Order of two Bloch levels at X in a face-centred cubic lattice with space group F23

A particle in the infinite continuum has H = −∇² + V, with

V = −2 C₁ − 0.6 C₂ + 0.1 C₃
C₁ = cos x cos y cos z
C₂ = sin 3x sin y sin z + cyclic
C₃ = cos(4x + 2z) + cos(4x − 2z) + cyclic

Lengths are in units of a/2π and energies of (2πħ/a)²/2m, for a cube of side a. Reciprocal vectors G = (h, j, l) have integer entries that are all even or all odd, and |G|² = h² + j² + l².

At Bloch vector k = (1, 0, 0), sector A is odd under (x, y, z) → (−x, −y, z) and (−x, y, −z). Sector B is even under (−x, −y, z) and (−x, y, −z). Bound their lowest levels, E_A and E_B, and Δ = E_B − E_A. “+ cyclic” adds the two images, under x → y → z → x, of all the terms before it in its sum.

Bounds are rounded outwards (lower ones down, upper ones up), and each term in a sum's upper bound is rounded up. Percentages, and bounds on Δ for this V, come from the printed numbers.

Term by term V ≥ −(2×1 + 0.6×3 + 0.1×6) = −4.4, and subdividing the cell proves V ≥ v = −2.41.

Sector A has symmetrized waves of kinetic energy 1, 2, 5, …, of which 13 are needed.

function | kinetic energy t | mean square
f₁ = sin x | 1 | 1/2
f₂ = cos 2x sin y sin z | 6 | 1/8
f₃ = sin 2x cos y cos z | 6 | 1/8
f₄ = sin 3y sin z | 10 | 1/4
f₅ = sin y sin 3z | 10 | 1/4
f₆ = sin 3x cos 2z | 13 | 1/4
f₇ = cos 2x sin 3y sin z | 14 | 1/8
f₈ = cos 2x sin y sin 3z | 14 | 1/8
f₉ = sin x cos 4y | 17 | 1/4
f₁₀ = cos 4x sin y sin z | 18 | 1/8
f₁₁ = sin x cos 2y cos 4z | 21 | 1/8
f₁₂ = sin 3x cos 4y | 25 | 1/4
f₁₃ = sin 5x cos 2z | 29 | 1/4

C₁f₁ = (1/2) f₃
C₂f₁ = (1/2) f₂ + (1/2) f₄ + (1/2) f₅ − (1/2) f₇ − (1/2) f₈ − (1/2) f₁₀
C₃f₁ = −f₆ − f₉ + 2 f₁₁ + f₁₂ + f₁₃
Vf₁ = −0.3 f₂ − f₃ − 0.3 f₄ − 0.3 f₅ − 0.1 f₆ + 0.3 f₇ + 0.3 f₈ − 0.1 f₉ + 0.3 f₁₀ + 0.2 f₁₁ + 0.1 f₁₂ + 0.1 f₁₃

So f₁ has energy θ = 1, and squared couplings (after normalization) w₂ = 0.3²/4 = 0.0225, w₃ = 1²/4 = 0.25, w₄ = 0.3²/2 = 0.045, w₅ = 0.3²/2 = 0.045, w₆ = 0.1²/2 = 0.005, w₇ = 0.3²/4 = 0.0225, w₈ = 0.3²/4 = 0.0225, w₉ = 0.1²/2 = 0.005, w₁₀ = 0.3²/4 = 0.0225, w₁₁ = 0.2²/4 = 0.01, w₁₂ = 0.1²/2 = 0.005 and w₁₃ = 0.1²/2 = 0.005. Orthogonal to f₁, H ≥ t + v ≥ 2 − 2.41 = −0.41. By the Schur complement, any E below −0.41 with Σ w/(t + v − E) ≤ θ − E is a lower bound. At E = −0.42 the sum is 0.2725/4.01 + 0.09/8.01 + 0.005/11.01 + 0.045/12.01 + 0.005/15.01 + 0.0225/16.01 + 0.01/19.01 + 0.005/23.01 + 0.005/27.01 ≤ 0.068 + 0.012 + 0.001 + 0.004 + 0.001 + 0.002 + 0.001 + 0.001 + 0.001 = 0.091, and θ − E = 1.42, so E_A ≥ −0.42. Temple's inequality gives nothing from f₁, since −0.41, the bound on the sector's second level, doesn't exceed θ. V averages −0.05 in f₃, so f₁ + u f₃ has energy (1 − 0.5 u + 1.4875 u²)/(1 + 0.25 u²), and u = 0.2 gives E_A ≤ 0.95.

Sector B starts at t = 1, 2, 5, …, of which twelve are needed.

function | t | mean square
g₁ = cos x | 1 | 1/2
g₂ = cos y cos z | 2 | 1/4
g₃ = cos 2x cos y cos z | 6 | 1/8
g₄ = sin 2x sin y sin z | 6 | 1/8
g₅ = cos 3x cos 2z | 13 | 1/4
g₆ = sin 2x sin 3y sin z | 14 | 1/8
g₇ = sin 2x sin y sin 3z | 14 | 1/8
g₈ = cos x cos 4y | 17 | 1/4
g₉ = sin 4x sin y sin z | 18 | 1/8
g₁₀ = cos x cos 2y cos 4z | 21 | 1/8
g₁₁ = cos 3x cos 4y | 25 | 1/4
g₁₂ = cos 5x cos 2z | 29 | 1/4

C₁g₁ = (1/2) g₂ + (1/2) g₃
C₂g₁ = (1/2) g₄ + (1/2) g₆ + (1/2) g₇ + (1/2) g₉
C₃g₁ = g₅ + g₈ + 2 g₁₀ + g₁₁ + g₁₂
Vg₁ = −g₂ − g₃ − 0.3 g₄ + 0.1 g₅ − 0.3 g₆ − 0.3 g₇ + 0.1 g₈ − 0.3 g₉ + 0.2 g₁₀ + 0.1 g₁₁ + 0.1 g₁₂

Here θ = 1, and w₂ = 1²/2 = 0.5, w₃ = 1²/4 = 0.25, w₄ = 0.3²/4 = 0.0225, w₅ = 0.1²/2 = 0.005, w₆ = 0.3²/4 = 0.0225, w₇ = 0.3²/4 = 0.0225, w₈ = 0.1²/2 = 0.005, w₉ = 0.3²/4 = 0.0225, w₁₀ = 0.2²/4 = 0.01, w₁₁ = 0.1²/2 = 0.005 and w₁₂ = 0.1²/2 = 0.005. E must stay below 2 − 2.41 = −0.41. At E = −0.72 the sum is 0.5/0.31 + 0.2725/4.31 + 0.005/11.31 + 0.045/12.31 + 0.005/15.31 + 0.0225/16.31 + 0.01/19.31 + 0.005/23.31 + 0.005/27.31 ≤ 1.613 + 0.064 + 0.001 + 0.004 + 0.001 + 0.002 + 0.001 + 0.001 + 0.001 = 1.688, and θ − E = 1.72, so E_B ≥ −0.72. Temple fails, as −0.41 ≤ θ. V averages 0 in g₂, so g₁ + u g₂ has energy (1 − u + u²)/(1 + 0.5 u²), and u = 0.73 gives E_B ≤ 0.64.

So far −1.67 ≤ Δ ≤ 1.06, which leaves the order open. Now let P project on a sector's n functions of least kinetic energy, listed above or not. Ritz's upper bound ignores the rest. Schur's lower bound keeps the couplings to them, but lowers V to −2.41 among them. Aronszajn's lowers W = V + 2.41 ≥ 0 to WP(PWP)⁻¹PW, and also bounds the second level, which Temple's inequality needs.

sector | n | Ritz (upper) | Schur | Aronszajn | Temple | (upper − best lower)/splitting | time
A | 1 | 1.00 | −0.42 | −0.42 | no bound | 380% | 4 ms
A | 4 | 1.00 | 0.87 | 0.88 | 0.50 | 32% | 4 ms
A | 9 | 0.945 | 0.922 | 0.922 | 0.747 | 6.2% | 5 ms
A | 21 | 0.9296 | 0.9267 | 0.9267 | 0.8820 | 0.78% | 8 ms
A | 49 | 0.927067 | 0.927049 | 0.927049 | 0.926499 | 0.0048% | 16 ms
A | 113 | 0.92705083 | 0.92705062 | 0.92705062 | 0.92703938 | 5.6×10⁻⁵% | 51 ms
B | 1 | 1.00 | −0.72 | −0.54 | −3.28 | 412% | 5 ms
B | 4 | 0.609 | 0.515 | 0.523 | 0.375 | 23% | 5 ms
B | 9 | 0.5587 | 0.5523 | 0.5523 | 0.5062 | 1.7% | 8 ms
B | 21 | 0.5552 | 0.5529 | 0.5529 | 0.5312 | 0.62% | 9 ms
B | 49 | 0.553247 | 0.553218 | 0.553218 | 0.552690 | 0.0078% | 16 ms
B | 113 | 0.55322001 | 0.55321992 | 0.55321992 | 0.55321702 | 2.4×10⁻⁵% | 45 ms

Hence −0.37383091 ≤ Δ ≤ −0.37383061, and B is lower. Among all the levels at this k (uncertified), E_A is band 2 and E_B is band 1.

First-order perturbation theory gives Δ = 0, missing the splitting. Second order gives 1 − 0.2725/5 − 0.09/9 − 0.005/12 − 0.045/13 − 0.005/16 − 0.0225/17 − 0.01/20 − 0.005/24 − 0.005/28 ≈ 0.9291 for A, which is provably too high, by about 0.55% of |Δ|. For B it gives 1 − 0.5/1 − 0.2725/5 − 0.005/12 − 0.045/13 − 0.005/16 − 0.0225/17 − 0.01/20 − 0.005/24 − 0.005/28 ≈ 0.4391, which is provably too low, by about 31% of |Δ|.

With λV in place of V, the two unrounded second-order sums predict Δ ≈ −0.49 λ².

λ | predicted | certified Δ
−1 | −0.490 | [−0.381, −0.380]
0.25 | −0.0306 | [−0.0299, −0.0298]
0.5 | −0.123 | [−0.112, −0.111]
1 | −0.490 | [−0.374, −0.373]
2 | −1.96 | [−1.05, −1.04]
4 | −7.84 | [−2.29, −2.28]